Width of the second band of the optical superlattice −8 cos 2x + 12 cos 4x

An atom on the infinite line has H = −d²/dx² + V with V = −8 cos 2x + 12 cos 4x, of period π, in recoil units. Bound the width of band 2, counting the lowest as 1.

Bounds are rounded outwards (lower ones down, upper ones up). Percentages, and bounds on the width for this V, come from the printed numbers.

V is even, so by Floquet theory gap n lies between the levels aₙ and bₙ that grow out of cos nx and sin nx. Band 2 runs from max(a₁, b₁) to min(a₂, b₂), and bounding all four as below shows that these are b₁ and b₂. Subdividing the period proves V ≥ v = −12.7, against −20 from the amplitudes alone.

b₁ is the lowest level among sin x, sin 3x, sin 5x, …, where
V sin x = 4 sin x − 10 sin 3x + 6 sin 5x
V sin 3x = −10 sin x − 4 sin 5x + 6 sin 7x
V sin 5x = 6 sin x − 4 sin 3x − 4 sin 7x + 6 sin 9x
V sin 7x = 6 sin 3x − 4 sin 5x − 4 sin 9x + 6 sin 11x
Twice the mean of f(H − E)g, for f and g up to sin 7x, is the matrix

  [5 − E, −10, 6, 0]
  [−10, 9 − E, −4, 6]
  [6, −4, 25 − E, −4]
  [0, 6, −4, 49 − E]

At E = −3.677 its pivots in Gaussian elimination (exact in sign) are 8.68, 1.15, 17.2 and −0.00480. As one is negative, min–max gives b₁ < −3.677. On the omitted waves H − E ≥ q² + v − E, where q ≥ 9 is the wave number. So the Schur complement is at least the matrix minus Σ uuᵀ/(q² + v − E), with u each wave's column of couplings. For the lower bound take E = −3.6796:

omitted | u | denominator
sin 9x | (0, 0, 6, −4) | 81 − 12.7 + 3.6796 = 71.9796
sin 11x | (0, 0, 0, 6) | 121 − 12.7 + 3.6796 = 111.9796

The entries that change are
(3, 3): 28.6796 − 36/71.9796 ≈ 28.179458
(3, 4): −4 + 24/71.9796 ≈ −3.666572
(4, 4): 52.6796 − 16/71.9796 − 36/111.9796 ≈ 52.135828

The pivots become 8.68, 1.16, 16.7 and 0.00463. As none is negative, b₁ ≥ −3.6796.

b₂ is the lowest level among sin 2x, sin 4x, sin 6x, …, where
V sin 2x = −6 sin 2x − 4 sin 4x + 6 sin 6x
V sin 4x = −4 sin 2x − 4 sin 6x + 6 sin 8x
V sin 6x = 6 sin 2x − 4 sin 4x − 4 sin 8x + 6 sin 10x
V sin 8x = 6 sin 4x − 4 sin 6x − 4 sin 10x + 6 sin 12x
Up to sin 8x the matrix is

  [−2 − E, −4, 6, 0]
  [−4, 16 − E, −4, 6]
  [6, −4, 36 − E, −4]
  [0, 6, −4, 64 − E]

At E = −3.5505 its pivots are 1.55, 9.23, 2.06 and −0.161. As one is negative, b₂ < −3.5505. For the lower bound take E = −3.5562:

omitted | u | denominator
sin 10x | (0, 0, 6, −4) | 100 − 12.7 + 3.5562 = 90.8562
sin 12x | (0, 0, 0, 6) | 144 − 12.7 + 3.5562 = 134.8562

The entries that change are
(3, 3): 39.5562 − 36/90.8562 ≈ 39.1599695
(3, 4): −4 + 24/90.8562 ≈ −3.7358463
(4, 4): 67.5562 − 16/90.8562 − 36/134.8562 ≈ 67.1131465

The pivots become 1.56, 9.27, 1.96 and 0.0810. As none is negative, b₂ ≥ −3.5562.

So 0.1208 ≤ b₂ − b₁ ≤ 0.1291. With other numbers of waves in each sector:

waves | b₁ | b₂ | uncertainty/width | time
1 | [−11, 6] | [−5.2, −1.9] | 1.6×10⁴% | 4 ms
2 | [−3.85, −3.19] | [−3.85, −2.84] | 1349% | 3 ms
3 | [−3.79, −3.36] | [−3.567, −3.513] | 391% | 3 ms
4 | [−3.6796, −3.6770] | [−3.5562, −3.5505] | 6.7% | 3 ms
5 | [−3.6796, −3.6775] | [−3.55556, −3.55533] | 1.9% | 3 ms
6 | [−3.6793623, −3.6793598] | [−3.5555364, −3.5555289] | 0.0081% | 4 ms
7 | [−3.6793624, −3.6793598] | [−3.55553593, −3.55553569] | 0.0023% | 2 ms
8 | [−3.67936217, −3.67936216] | [−3.55553592, −3.55553591] | 1.6×10⁻⁵% | 3 ms

The width therefore lies in [0.12382624, 0.12382626], about 4.1% of the free value 4 − 1.

A band's Wannier function is centred on x = 0 if its two edges have the same parity, and on π/2 otherwise (Kohn, Zak). Certified with up to 24 waves, and rounded outwards:

band | bottom | top | centre
1 | a₀ ≥ −4.904 | a₁ ≤ −4.824 | 0
2 | b₁ ≥ −3.680 | b₂ ≤ −3.555 | 0
3 | a₂ ≥ 7.516 | a₃ ≤ 8.171 | 0
4 | b₃ ≥ 12.946 | b₄ ≤ 15.098 | 0

Changing one amplitude:

amplitude of cos 4x | width of band 2
−12 | [0.354, 0.355]
0 | [0.428, 0.429]
6 | [0.226, 0.227]
12 | [0.123, 0.124]
24 | [0.0393, 0.0394]
36 | [0.0136, 0.0137]